Chiral two-photon Rabi model: lowest level of a sector

A doublet (σz = ±1, σ₊ = σ₋† = |↑⟩⟨↓|) couples to untruncated oscillators a and b. In units of a's quantum,
H = a†a + 0.5b†b + 0.5σz + 0.4(a²σ₊ + a†²σ₋) + 0.4(b†²σ₊ + b²σ₋).
Enclose the lowest energy E among the states that H connects to |0,1,↓⟩ (no quanta in a, one in b).

Bounds, which may include a small safety margin, are rounded outwards (lower ones down, upper ones up). Gaps, misses and percentage errors come from the printed numbers.

a²σ₊ annihilates |0,1,↓⟩, and b†²σ₊ and a†²σ₋ alternately generate |0,1,↓⟩, |0,3,↑⟩, |2,3,↓⟩, |2,5,↑⟩, |4,5,↓⟩, …. In this chain d(n) = ⟨n|H|n⟩ and β(n) = ⟨n−1|H|n⟩², counting sites from 0.
|2j,2j+1,↓⟩: d(2j) = 2j + 0.5(2j+1) − 0.5 = 3j, β(2j) = 0.16(2j)(2j−1).
|2j,2j+3,↑⟩: d(2j+1) = 2j + 0.5(2j+3) + 0.5 = 3j + 2, β(2j+1) = 0.16(2j+3)(2j+2).
Thus d = 0, 2, 3, 5, 6, 8, 9, 11, … and β = 0, 0.96, 0.32, 3.2, 1.92, 6.72, 4.8, 11.52, ….

For any weight q > 0, a link can lower the energy by at most qψ(n)² + (β/q)ψ(n−1)², by a completed square. So H ≥ diag R, with R(n) = d(n) − q(n) − β(n+1)/q(n+1) and q(0) = 0. The weights q(2j) = 0.64(2j) and q(2j+1) = 0.64(2j+3) give
R(2j) = 3j − 0.64(2j) − 0.25(2j+2) = 1.22j − 0.5,
R(2j+1) = 3j + 2 − 0.64(2j+3) − 0.25(2j+1) = 1.22j − 0.17.
So R = −0.5, −0.17, 0.72, 1.05, 1.94, … and E ≥ R(0) = −0.5.

Now keep sites 0 to 3 exact. For the tail, q(2j) = 1.25(2j) and q(2j+1) = 2j+3 give
R(2j) = 3j − 1.25(2j) − 0.16(2j+2) = 0.18j − 0.32,
R(2j+1) = 3j + 2 − (2j+3) − 0.128(2j+1) = 0.744j − 1.128.
Beyond site 3, R(n) ≥ R(4) = 0.04 ≥ x = −0.419, so there the pivots of H − x, eliminated inwards by p(n) = d(n) − x − β(n+1)/p(n+1), are at least q(n). From q(4) = 5, rounding down:
p(3): 5.419 − 1.92/5 → 5.035
p(2): 3.419 − 3.2/5.035 → 2.783
p(1): 2.419 − 0.32/2.783 → 2.304
p(0): 0.419 − 0.96/2.304 → 0.002
All are positive, so E ≥ −0.419. The state ψ = (50, −21, 4, −1) has Σψ² = 2958 and Σdψ² = 882 + 48 + 5 = 935, and the links subtract 2(1050√0.96 + 84√0.32 + 4√3.2) ≥ 2166.9, so ⟨H⟩ ≤ (935 − 2166.9)/2958 ≤ −0.416.

The coupling lowers the level by S = d(0) − E ≈ 0.417. Each row is a separate certificate, whose pivots keep more digits than the worked ones.
last site kept | lower (pivots) | upper (chain cut there) | gap/S | time
1 | −0.420 | −0.399 | 0.050 | 3 ms
2 | −0.4171 | −0.4137 | 0.0082 | 3 ms
3 | −0.41704 | −0.41675 | 7.0e-4 | 4 ms
4 | −0.417008 | −0.416966 | 1.0e-4 | 5 ms
6 | −0.41700258 | −0.41700215 | 1.0e-6 | 5 ms
7 | −0.417002509 | −0.417002477 | 7.7e-8 | 3 ms

The bound −0.5 misses by 20% of S, of which 71% is ⟨R⟩ − R(0) and 29% the dropped squares. Uncertified, ⟨a†a⟩ ≈ 0.0143, ⟨b†b⟩ ≈ 1.32 and ⟨σz⟩ ≈ −0.694.

Second-order perturbation theory about site 0 gives 0 − 0.96/2 ≈ −0.4800, which is too low by 15% of S. Fourth order adds (0.96/2²)(0.96/2 − 0.32/3) ≈ 0.0896, and the sum, −0.3904, is too high by 6.4% of S.

With the couplings scaled by λ, new round weights, and the miss and S taken from each row's upper bound:
λ | bound from the least R | E | its miss/S
0.25 | −0.03200 | [−0.02966, −0.02965] | 7.9%
0.5 | −0.1250 | [−0.1150, −0.1149] | 8.8%
1.5 | −0.9000 | [−0.8481, −0.8480] | 6.1%